Blume–Capel model on the layered tetragonal lattice, with J₁, J₂, J₄, h and D

The infinite layered tetragonal lattice consists of the integer points (x, y, z), with metric R² = 2x² + 2y² + 3z². Each site has a spin S = 0 or ±1, and H = Σ J SᵢSⱼ + Σ D Sᵢ² − Σ h Sᵢ, counting each pair once, with couplings labelled by symmetry class.

class | R² | example | pairs per site
1 | 2 | (0,0,0) to (1,0,0) | 2
2 | 3 | (0,0,0) to (0,0,1) | 1
4 | 5 | (0,0,0) to (1,0,1) | 4

Bound the ground-state energy per site, E₀, for (J₁, J₂, J₄, h, D) = (12, 4, 4, 87, 3), (6, 4, 1, 25, 9), (6, 3, 1, 25, 1) and (−4, −1, 2, 3, 1).

With spatial averages M = ⟨S⟩, Q = ⟨S²⟩ and C = ⟨SᵢSⱼ⟩, the energy per site is E = 2J₁C₁ + J₂C₂ + 4J₄C₄ − hM + DQ. An inequality that holds in every state of a small cluster can be averaged over all the cluster's symmetry images. That makes it a linear constraint on these moments in any configuration, periodic or not. Below, a, b, c, … are the values on a cluster's sites, in order, and brackets give the classes of their pairs. Each step adds a constraint that the last optimum violates, and minimizes E again. The steps were picked from a wider search, with the final certificate known.

For (12, 4, 4, 87, 3), E = −87M + 3Q + 24C₁ + 4C₂ + 16C₄. Term by term, E ≥ −131 at the moments (M, Q, C₁, C₂, C₄) = (1, 0, −1, −1, −1).
On the site a (0,0,0), the integer N = a has ⟨N⟩ = M and ⟨N²⟩ = Q, so N(N−1) ≥ 0 gives L₁ = −M + Q ≥ 0. It was −1 at the last optimum; now linear programming gives E ≥ −128 at (1, 1, −1, −1, −1).
On (0,0,0), (1,0,0) [in class 1], −a − b + ab ≥ −1 in all 3² states, so L₂ = 1 − 2M + C₁ ≥ 0. It was −2; now E ≥ −80 at (1, 1, 1, −1, −1).
On (0,0,0), (1,0,1) [in class 4], −a − b + ab ≥ −1 in all 3² states, so L₃ = 1 − 2M + C₄ ≥ 0. It was −2; now E ≥ −48 at (1, 1, 1, −1, 1).
On (0,0,0), (0,0,1) [in class 2], −a − b + ab ≥ −1 in all 3² states, so L₄ = 1 − 2M + C₂ ≥ 0. It was −2; now E ≥ −44 at (0, 0, −1, −1, −1).
On the rectangle a (0,0,0), b (1,0,0), c (0,0,1), d (1,0,1) [ab, cd in class 1; ac, bd in 2; ad, bc in 4], N = a+b+c+d has ⟨N⟩ = 4M and ⟨N²⟩ = 4Q + 4C₁ + 4C₂ + 4C₄, so (N−2)(N−3) ≥ 0 gives L₅ = 3 − 10M + 2Q + 2C₁ + 2C₂ + 2C₄ ≥ 0. It was −3; now E ≥ −41 at (3/4, 3/4, 1/2, 1/2, 1/2).
The certificate is E + 41 = L₁ + 22L₂ + 14L₃ + 2L₄ + L₅, in which no term is negative. From above, a search of periodic cells suggests S = 0 where 2x + 2y + z ≡ 0 mod 4; otherwise S = +1 (4-site cell). Per cell SᵢSⱼ sums to 4 over 8, 2 over 4 and 8 over 16 pairs, which matches the optimum, so E₀ = −41.
Relative to the ordering energy (a uniformly random configuration’s energy minus this one’s), 2 + 41 = 43, the gap went 209%, 202%, 91%, 16%, 7.0%, 0, and dropping one constraint reopens it to 1.2% (L₁), 49% (L₂), 27% (L₃), 2.3% (L₄) or 7.0% (L₅). For general couplings the multipliers are (h + D − 4J₁ − 2J₂ − 8J₄)/2 on L₁, (h − 2J₂ − 8J₄ − D)/2 on L₂, (h − 4J₁ − 2J₂ − D)/2 on L₃, (h − 4J₁ − 8J₄ − D)/2 on L₄ and (4J₁ + 2J₂ + 8J₄ − h + D)/4 on L₅. Varying h alone, the proof holds for 85 ≤ h ≤ 91. Below 85 the structure is beaten by S = −1 where 2x + 2y + z ≡ 0 mod 4; otherwise S = +1 (4-site cell), with moments (1/2, 1, 0, 0, 0). Above 91 it is beaten by S = +1 everywhere, with moments (1, 1, 1, 1, 1).

For (6, 4, 1, 25, 9), E = −25M + 9Q + 12C₁ + 4C₂ + 4C₄. With L₁ to L₅, E ≥ −14 at (0, 0, −1, −1, 1/2).
On the sites of L₂, (a+b)(a+b−1) ≥ 0 gives L₆ = −M + Q + C₁ ≥ 0. It was −1; now E ≥ −9 at (0, 1, −1, −1, −1/2).
On the sites of L₅, N = a+b+c+d has ⟨N⟩ = 4M and ⟨N²⟩ = 4Q + 4C₁ + 4C₂ + 4C₄, so (N−1)(N−2) ≥ 0 gives L₇ = 1 − 6M + 2Q + 2C₁ + 2C₂ + 2C₄ ≥ 0. It was −2; now E ≥ −6 at (1/2, 1/2, 0, 0, 1/2).
The certificate is E + 6 = L₁ + 4L₂ + 4L₆ + 2L₇. Take S = +1 where x + y ≡ 0 mod 2; otherwise S = 0 (2-site cell). Per cell SᵢSⱼ sums to 0 over 4, 1 over 2 and 0 over 8 pairs, and the moments are (1/2, 1/2, 0, 1/2, 0), so E₀ = −6.
Relative to the ordering energy, 6 + 6 = 12, the gap went 67%, 25%, 0, and dropping one constraint reopens it to 13% (L₂), 33% (L₆) or 25% (L₇). Dropping just L₁ costs nothing. The simpler choice of S = +1 everywhere has moments (1, 1, 1, 1, 1), so the certificate's nonzero terms are L₆ = 1 and L₇ = 3, and it lies 4·1 + 2·3 = 10 above the lower bound.

For (6, 3, 1, 25, 1), E = −25M + Q + 12C₁ + 3C₂ + 4C₄. With L₁ to L₇, E ≥ −27/2 at (0, 1, −1, 1/2, −1).
On the rectangle a (0,0,0), b (1,0,0), c (0,0,1), d (1,0,1), add these lines, whose means follow the arrows:
  −(a + b + c + d) → −4M
  ab + cd → 2C₁
  ac + bd → 2C₂
  ad + bc → 2C₄
Over 3⁴ states the least sum is −2, so L₈ = 1 − 2M + C₁ + C₂ + C₄ ≥ 0. It was −1/2; now E ≥ −12 at (1/4, 3/4, −1/2, 1/2, −1/2).
The certificate is E + 12 = 8L₂ + L₃ + L₆ + 3L₈. Take S = −1 where x + y ≡ 0 mod 2; otherwise S = +1 (2-site cell). Per cell SᵢSⱼ sums to −4 over 4, 2 over 2 and −8 over 8 pairs, and the moments are (0, 1, −1, 1, −1), so E₀ = −12.
Relative to the ordering energy, 2/3 + 12 = 38/3, the gap went 12%, 0, and dropping one constraint reopens it to 32% (L₂), 3.9% (L₃), 3.9% (L₆) or 12% (L₈). The simpler choice of S = +1 everywhere has moments (1, 1, 1, 1, 1), so the certificate's nonzero terms are L₆ = 1 and L₈ = 2, and it lies 1 + 3·2 = 7 above the lower bound.

For (−4, −1, 2, 3, 1), E = −3M + Q − 8C₁ − C₂ + 8C₄. With L₁ to L₈, E ≥ −17 at (0, 0, 1, 1, −1).
On the sites of L₃, (a+b)(a+b−1) ≥ 0 gives L₉ = −M + Q + C₄ ≥ 0. It was −1; now E ≥ −16 at (0, 1, 1, 1, −1).
On (0,0,0), (1,0,0), (0,0,1) [ab in 1; ac in 2; bc in 4], (2b+c−a)(2b+c−a−1) ≥ 0 gives L₁₀ = −M + 3Q − 2C₁ − C₂ + 2C₄ ≥ 0. It was −2; now E ≥ −14 at (0, 1, 1, −1, −1).
The certificate is E + 14 = L₃ + L₁₀ + 2(1 − Q) + 6(1 − C₁) + 5(1 + C₄). Take S = −1 where z ≡ 0 mod 2; otherwise S = +1 (2-site cell). Per cell SᵢSⱼ sums to 4 over 4, −2 over 2 and −8 over 8 pairs, which matches the optimum, so E₀ = −14.
Relative to the ordering energy, 2/3 + 14 = 44/3, the gap went 20%, 14%, 0, and dropping one constraint reopens it to 14% (L₁₀). Dropping just L₃ costs nothing. As C₂ = −1 + (1/2)L₃ − L₁₀ − 3(1 − Q) + 2(1 − C₁) + (3/2)(1 + C₄), and C₂ ≥ −1 always, any configuration within ε of E₀ has −1 ≤ C₂ ≤ −1 + (1/2)ε.

The searches whose results were kept took 0.7 s.